Testing eight moments of two boson modes

The a are boson annihilation operators. Does any state have these means?
  (a) ⟨a₁†a₁⟩ = 0.98, ⟨a₂†a₁⟩ = 0.72, ⟨a₂†a₂⟩ = 1.14, ⟨a₁†²a₁²⟩ = 0.64, ⟨a₁†a₁²a₂⟩ = 0.2, ⟨a₂†a₁²a₂⟩ = 0, ⟨a₁†a₂†a₁²⟩ = 0.36, ⟨a₁†a₂†a₁a₂⟩ = 0.04
  (b) ⟨a₁†a₁⟩ = 0.6, ⟨a₂†a₁⟩ = 0.3, ⟨a₂†a₂⟩ = 1, ⟨a₁†²a₁²⟩ = 0.4, ⟨a₁†a₁²a₂⟩ = 0.2, ⟨a₂†a₁²a₂⟩ = 0, ⟨a₁†a₂†a₁²⟩ = 0.8, ⟨a₁†a₂†a₁a₂⟩ = 0.3
  (c) ⟨a₁†a₁⟩ = 0.8, ⟨a₂†a₁⟩ = 0.8, ⟨a₂†a₂⟩ = 0.9, ⟨a₁†²a₁²⟩ = 0.4, ⟨a₁†a₁²a₂⟩ = 0, ⟨a₂†a₁²a₂⟩ = 0, ⟨a₁†a₂†a₁²⟩ = 0.4, ⟨a₁†a₂†a₁a₂⟩ = 0.4
  (d) ⟨a₁†a₁⟩ = 0.65, ⟨a₂†a₁⟩ = −1.1, ⟨a₂†a₂⟩ = 1.5, ⟨a₁†²a₁²⟩ = 0.1, ⟨a₁†a₁²a₂⟩ = −0.5, ⟨a₂†a₁²a₂⟩ = 0, ⟨a₁†a₂†a₁²⟩ = 0.2, ⟨a₁†a₂†a₁a₂⟩ = 0.5

(a) For A = x₁·a₁†a₁ + x₂·a₁†a₂ + x₃·a₁a₂ with real x, every state has ⟨A†A⟩ = xᵀMx ≥ 0. Here Mᵢⱼ is the real part of ⟨Oᵢ†Oⱼ⟩, for the operators O in A. The given means are real, so the adjoint of each operator has the same mean:
  M₁₁ = ⟨a₁†a₁⟩ + ⟨a₁†²a₁²⟩; M₁₂ = ⟨a₂†a₁⟩ + ⟨a₁†a₂†a₁²⟩; M₁₃ = ⟨a₁†a₁²a₂⟩
  M₂₂ = ⟨a₂†a₂⟩ + ⟨a₁†a₂†a₁a₂⟩; M₂₃ = ⟨a₂†a₁²a₂⟩
  M₃₃ = ⟨a₁†a₂†a₁a₂⟩
With the given numbers, M = [[1.62, 1.08, 0.2], [1.08, 1.18, 0], [0.2, 0, 0.04]]. No principal 2 × 2 minor is negative. Completing squares,
  50xᵀMx = 2(5x₁ + x₃)² + (1/31)(31x₁ + 54x₂)² − (1087/31)x₂².

The squared forms are independent, so a negative coefficient makes xᵀMx negative for some x, and no state has these means. For example, A = −3a₁a₂ − a₁†a₂ + a₁†a₁ demands −2⟨a₂†a₁⟩ + ⟨a₁†a₁⟩ + ⟨a₂†a₂⟩ + 6⟨a₂†a₁²a₂⟩ + 10⟨a₁†a₂†a₁a₂⟩ − 6⟨a₁†a₁²a₂⟩ − 2⟨a₁†a₂†a₁²⟩ + ⟨a₁†²a₁²⟩ ≥ 0, but −2·0.72 + 0.98 + 1.14 + 10·0.04 − 6·0.2 − 2·0.36 + 0.64 = −0.2.

(b) With the given numbers, M = [[1, 1.1, 0.2], [1.1, 1.3, 0], [0.2, 0, 0.3]]. Completing squares,
  10xᵀMx = (1/3)(2x₁ + 3x₃)² + (1/13)(11x₁ + 13x₂)² − (25/39)x₁².

No state has these means: A = −a₁a₂ − 2a₁†a₂ + 2a₁†a₁ demands −8⟨a₂†a₁⟩ + 4⟨a₁†a₁⟩ + 4⟨a₂†a₂⟩ + 4⟨a₂†a₁²a₂⟩ + 5⟨a₁†a₂†a₁a₂⟩ − 4⟨a₁†a₁²a₂⟩ − 8⟨a₁†a₂†a₁²⟩ + 4⟨a₁†²a₁²⟩ ≥ 0, but −8·0.3 + 4·0.6 + 4 + 5·0.3 − 4·0.2 − 8·0.8 + 4·0.4 = −0.1.

(c) With the given numbers, M = [[1.2, 1.2, 0], [1.2, 1.3, 0], [0, 0, 0.4]]. Completing squares,
  10xᵀMx = 4x₃² + 12(x₁ + x₂)² + x₂².

No square has a negative coefficient, which proves nothing by itself. But the means are those of (1 − a₂† + 2a₁†a₂† + a₁†² + a₂†²)|0⟩, of squared norm 10.

(d) With the given numbers, M = [[0.75, −0.9, −0.5], [−0.9, 2, 0], [−0.5, 0, 0.5]]. Completing squares,
  20xᵀMx = 10(−x₁ + x₃)² + (1/5)(5x₁ − 18x₂)² − (124/5)x₂².

No state has these means: A = a₁a₂ + a₁†a₂ + 2a₁†a₁ demands 4⟨a₂†a₁⟩ + 4⟨a₁†a₁⟩ + ⟨a₂†a₂⟩ + 2⟨a₂†a₁²a₂⟩ + 2⟨a₁†a₂†a₁a₂⟩ + 4⟨a₁†a₁²a₂⟩ + 4⟨a₁†a₂†a₁²⟩ + 4⟨a₁†²a₁²⟩ ≥ 0, but 4·(−1.1) + 4·0.65 + 1.5 + 2·0.5 + 4·(−0.5) + 4·0.2 + 4·0.1 = −0.1.